Anharmonic zero-point energy of N₃⁻

In dimensionless normal coordinates q ∈ ℝ⁴, without rotational and Coriolis terms, model N₃⁻ by H = Σωᵢ(pᵢ² + qᵢ²)/2 + V₃ + V₄ + 0.2Σqᵢ⁶, with pᵢ = −i∂ᵢ. In cm⁻¹, ω₁ = 2110 (N–N stretch), ω₂ = 1365 (N–N stretch), ω₃ = 673 (bend) and ω₄ = 673 (bend), and

V₃ = −264q₁²q₂ − 50q₂³ + 51(q₂q₃² + q₂q₄²),
V₄ = 6.7q₁⁴ + 23q₁²q₂² − 25(q₁²q₃² + q₁²q₄²) + 2.3q₂⁴ − 10(q₂²q₃² + q₂²q₄²) + 1.4(q₃⁴ + q₄⁴) + 2.7q₃²q₄².

These are the leading terms, rounded, of a fit to B3LYP/def2-TZVPPD gradients, and the sextic wall is added by hand. Bound the lowest eigenvalue E. All claims are about this model, not about experiment.

Bounds, including any figure marked "at least", are rounded outwards (lower ones down, upper ones up), and the threshold for t is rounded up. Widths and percentages come from the printed numbers.

The wall is needed. Without it, the potential along q = t(0, −1, 1, 0) is 1019t² − t³ − 6.3t⁴, negative beyond t = 12.7, so a wave packet moved out there has arbitrarily low energy.

The harmonic ground state has energy 2410.5, plus ¾(6.7 + 2.3 + 2.8) + ¼(23 − 50 − 20 + 2.7) = −2.225 from V₄ and 1.5 from the wall. So E ≤ 2409.775. At second order, V₃'s mean slopes lower this by 156²/2730 = 8.91, and its three-quantum states by 4.06 (3.12 from q₁²q₂). The result, 2396.81, is no bound.

For polynomials Wᵢ(q), ‖(∂ᵢ + Wᵢ)ψ‖² ≥ 0 says that pᵢ² ≥ ∂ᵢWᵢ − Wᵢ². So E ≥ L if the potential plus Σωᵢ(∂ᵢWᵢ − Wᵢ²)/2 − L is a sum of squares. A semidefinite program finds W and Gram matrices of sizes 10, 6, 6, 2, 6, 2, 2 and 1, which are then made exact and checked. The slack is the distance from L to the best upper bound, 2396.83, relative to the 12.9 by which the harmonic state lies above that.

terms in Wᵢ | coefficients | L | slack | time
linear | 5 | 1444.6 | 7380% | 100 ms
linear, and qᵢ², qᵢ³ | 10 | 2217.0 | 1390% | 100 ms
any quadratic (without qᵢ³) | 12 | 2056.8 | 2640% | 100 ms
cubic in qᵢ and one other mode | 28 | 2395.5 | 10% | 100 ms
any cubic | 28 | 2395.5 | 10% | 100 ms

Ritz's method gives E ≤ 2400.91 with up to 2 quanta (15 states), 2396.85 with up to 4 quanta (70 states) and 2396.83 with up to 6 quanta (210 states). Up to 14 quanta change none of these digits.

The last certificate's largest terms are

W₁ ≈ 0.996q₁ − 0.095q₁q₂ − 0.005q₁q₃² − 0.005q₁q₄² + 0.003q₁³
W₂ ≈ 0.996q₂ − 0.09 − 0.046q₁² − 0.036q₂² + 0.017q₃²
W₃ ≈ 0.997q₃ + 0.041q₂q₃ − 0.022q₁²q₃ − 0.007q₂²q₃ + 0.003q₃³
W₄ ≈ 0.997q₄ + 0.041q₂q₄ − 0.022q₁²q₄ − 0.007q₂²q₄ + 0.003q₄³

To first order, −264q₁²q₂ calls for 2·(−264)/5585 = −0.095 as the coefficient of q₁q₂ in W₁; the optimum has −0.095. The dual program is a relaxation: it minimizes the energy over moments of q that obey just these inequalities. The next table gives the fall in L when one Wᵢ alone is kept linear, and uncertified moments for linear W / cubic W / the best Ritz state.

mode | loss | ⟨q⟩ | ⟨q²⟩ | ⟨q⁴⟩
1 (2110) | 230 | 0 | 1.027 / 0.510 / 0.509 | 42.60 / 0.73 / 0.78
2 (1365) | 56 | 0.055 / 0.115 / 0.115 | 0.659 / 0.521 / 0.520 | 17.22 / 0.78 / 0.82
3 (673) | 0.87 | 0 | 0.814 / 0.505 / 0.504 | 26.76 / 0.77 / 0.76
4 (673) | 0.87 | 0 | 0.814 / 0.505 / 0.504 | 26.76 / 0.77 / 0.76

Of the first row's slack, the second row (one-mode terms) removes 81%, and the fourth (those and pairs of modes) 99.86%. For this model of N₃⁻, 2395.5 ≤ E ≤ 2396.83, a width of 0.055% of E. The harmonic value 2410.5 is too high by at least 13, and the second-order one is not excluded. With the wall raised from 0.2, the same methods give [2397.6, 2400.0] (width 2.4) at 0.6 and [2404.3, 2410.5] (width 6.2) at 2.

Gaps and ratios use the printed bounds unless stated. Intermediate decimals and uncertified values are each rounded from full precision, but the second-order result uses the printed terms. The final lower bound is the row 'any cubic', and needs its whole certificate, not just the terms printed.